A Jastrow factor for the transverse-field Ising model on an infinite decorated chain of three sites per cell

Each site has a spin ½ with Pauli matrices X, Y, Z, and a string is a product of these. H is the sum of h over all shifts of the site numbers by multiples of 3. Enclose the ground-state energy per cell, e₀, for
  (a) h = −2Z₁Z₃ − Z₂Z₃ − Z₂Z₅ − 2X₁ − 4X₂ − 4X₃
  (b) h = Z₁Z₃ + Z₂Z₃ + Z₂Z₅ − 2X₁ − 2X₂ − 2X₃
  (c) h = Z₁Z₃ + 2Z₂Z₃ − 2Z₂Z₅ − 3X₁ − 2X₂ − 3X₃

Bounds are rounded outwards (lower ones down, upper ones up). Percentages come from the rounded numbers as printed.

(a) Call a bond broken if its ZZ term is positive, and let ψ be the product of a factor x for each broken bond. No off-diagonal element of H is positive, so the least value of Hψ/ψ is a lower bound (Barta). Flipping a spin multiplies ψ by x for each of its bonds that breaks, and by 1/x for each that heals. Divide the size of each ZZ coupling into shares for its first and second site. Then Hψ/ψ is a sum over sites of a field term, the coefficient of X times those factors, and a bond term, the shares of the broken bonds minus those of the others. Each site can be minimized separately. Take
bond | x | shares of its two sites
1–3 | 3/4 | 3/4, 5/4
2–3 | 7/8 | 1/2, 1/2
2–5 | 7/8 | 1/2, 1/2
Each line names a site's bonds, up to shifts, and gives its field term plus its bond term for every pattern, in binary order with 1 for broken (00, 01, 10, 11 for two bonds):
  site 1 (1–3), x = (3/4), shares (3/4): −3/2 − 3/4, −8/3 + 3/4; least −9/4
  site 2 (2–5, 2–3, 2–5), x = (7/8, 7/8, 7/8), shares (1/2, 1/2, 1/2): −343/128 − 3/2, −7/2 − 1/2, −7/2 − 1/2, −32/7 + 1/2, −7/2 − 1/2, −32/7 + 1/2, −32/7 + 1/2, −2048/343 + 3/2; least −3067/686
  site 3 (1–3, 2–3), x = (3/4, 7/8), shares (5/4, 1/2): −21/8 − 7/4, −24/7 − 3/4, −14/3 + 3/4, −128/21 + 7/4; least −35/8
So e₀ ≥ −9/4 − 3067/686 − 35/8 ≥ −11.0959.

For an upper bound, take the state (unnormalized, with Z = 1 on ↑), repeated every three sites:
  6|↑↑↑⟩ + 4|↑↑↓⟩ + 5|↑↓↑⟩ + 4|↑↓↓⟩ + 4|↓↑↑⟩ + 5|↓↑↓⟩ + 4|↓↓↑⟩ + 6|↓↓↓⟩ on sites 1, 2 and 3, with ⟨X₁⟩ = ⟨X₃⟩ = 88/93, ⟨X₂⟩ = 92/93, ⟨Z₂⟩ = 0, ⟨Z₁Z₃⟩ = 29/93, ⟨Z₂Z₃⟩ = 11/93
A term's mean is the product of its parts' means in the blocks. This gives ⟨h⟩ = −2·(29/93) − 11/93 − 2·(88/93) − 4·(92/93) − 4·(88/93) = −965/93 ≤ −10.3763.

Hence −11.0959 ≤ e₀ ≤ −10.3763, a gap of 6.9% of the trial energy's depth below the spectrum's mean (at 0). A ring of 12 sites gives −10.456 (uncertified).

(b) Take
bond | x | shares of its two sites
1–3 | 3/4 | 1/2, 1/2
2–3 | 4/5 | 1/2, 1/2
2–5 | 4/5 | 1/2, 1/2
The site terms are
  site 1 (1–3), x = (3/4), shares (1/2): −3/2 − 1/2, −8/3 + 1/2; least −13/6
  site 2 (2–5, 2–3, 2–5), x = (4/5, 4/5, 4/5), shares (1/2, 1/2, 1/2): −128/125 − 3/2, −8/5 − 1/2, −8/5 − 1/2, −5/2 + 1/2, −8/5 − 1/2, −5/2 + 1/2, −5/2 + 1/2, −125/32 + 3/2; least −631/250
  site 3 (1–3, 2–3), x = (3/4, 4/5), shares (1/2, 1/2): −6/5 − 1, −15/8, −32/15, −10/3 + 1; least −7/3
So e₀ ≥ −13/6 − 631/250 − 7/3 = −7.024.

For an upper bound, take the state, repeated every three sites:
  3|↑↑↑⟩ + 5|↑↑↓⟩ + 4|↑↓↑⟩ + 4|↑↓↓⟩ + 4|↓↑↑⟩ + 4|↓↑↓⟩ + 5|↓↓↑⟩ + 3|↓↓↓⟩ on sites 1, 2 and 3, with ⟨X₁⟩ = ⟨X₂⟩ = 32/33, ⟨Z₂⟩ = 0, ⟨X₃⟩ = 31/33, ⟨Z₁Z₃⟩ = ⟨Z₂Z₃⟩ = −8/33
This gives ⟨h⟩ = −8/33 − 8/33 − 2·(32/33) − 2·(32/33) − 2·(31/33) = −206/33 ≤ −6.2424.

Hence −7.024 ≤ e₀ ≤ −6.2424, a gap of 13% of the trial energy's depth below the spectrum's mean (at 0). A ring of 12 sites gives −6.397.

(c) Take
bond | x | shares of its two sites
1–3 | 4/5 | 1/2, 1/2
2–3 | 2/3 | 1/2, 3/2
2–5 | 3/4 | 1, 1
The site terms are
  site 1 (1–3), x = (4/5), shares (1/2): −12/5 − 1/2, −15/4 + 1/2; least −13/4
  site 2 (2–5, 2–3, 2–5), x = (3/4, 2/3, 3/4), shares (1, 1/2, 1): −3/4 − 5/2, −4/3 − 1/2, −27/16 − 3/2, −3 + 1/2, −4/3 − 1/2, −64/27 + 3/2, −3 + 1/2, −16/3 + 5/2; least −13/4
  site 3 (1–3, 2–3), x = (4/5, 2/3), shares (1/2, 3/2): −8/5 − 2, −18/5 + 1, −5/2 − 1, −45/8 + 2; least −29/8
So e₀ ≥ −13/4 − 13/4 − 29/8 = −81/8 = −10.125.

For an upper bound, take the state, repeated every three sites:
  3|↑↑↑⟩ + 6|↑↑↓⟩ + |↑↓↑⟩ + |↑↓↓⟩ + 3|↓↑↑⟩ + 5|↓↑↓⟩ + |↓↓↑⟩ + |↓↓↓⟩ on sites 1, 2 and 3, with ⟨X₁⟩ = 82/83, ⟨X₂⟩ = 34/83, ⟨Z₂⟩ = 75/83, ⟨X₃⟩ = 70/83, ⟨Z₁Z₃⟩ = −11/83, ⟨Z₂Z₃⟩ = −43/83
This gives ⟨h⟩ = −11/83 + 2·(−43/83) − 2·(75/83)·(75/83) − 3·(82/83) − 2·(34/83) − 3·(70/83) ≤ −9.1149.

Hence −10.125 ≤ e₀ ≤ −9.1149, a gap of 11% of the trial energy's depth below the spectrum's mean (at 0). A ring of 12 sites gives −9.197.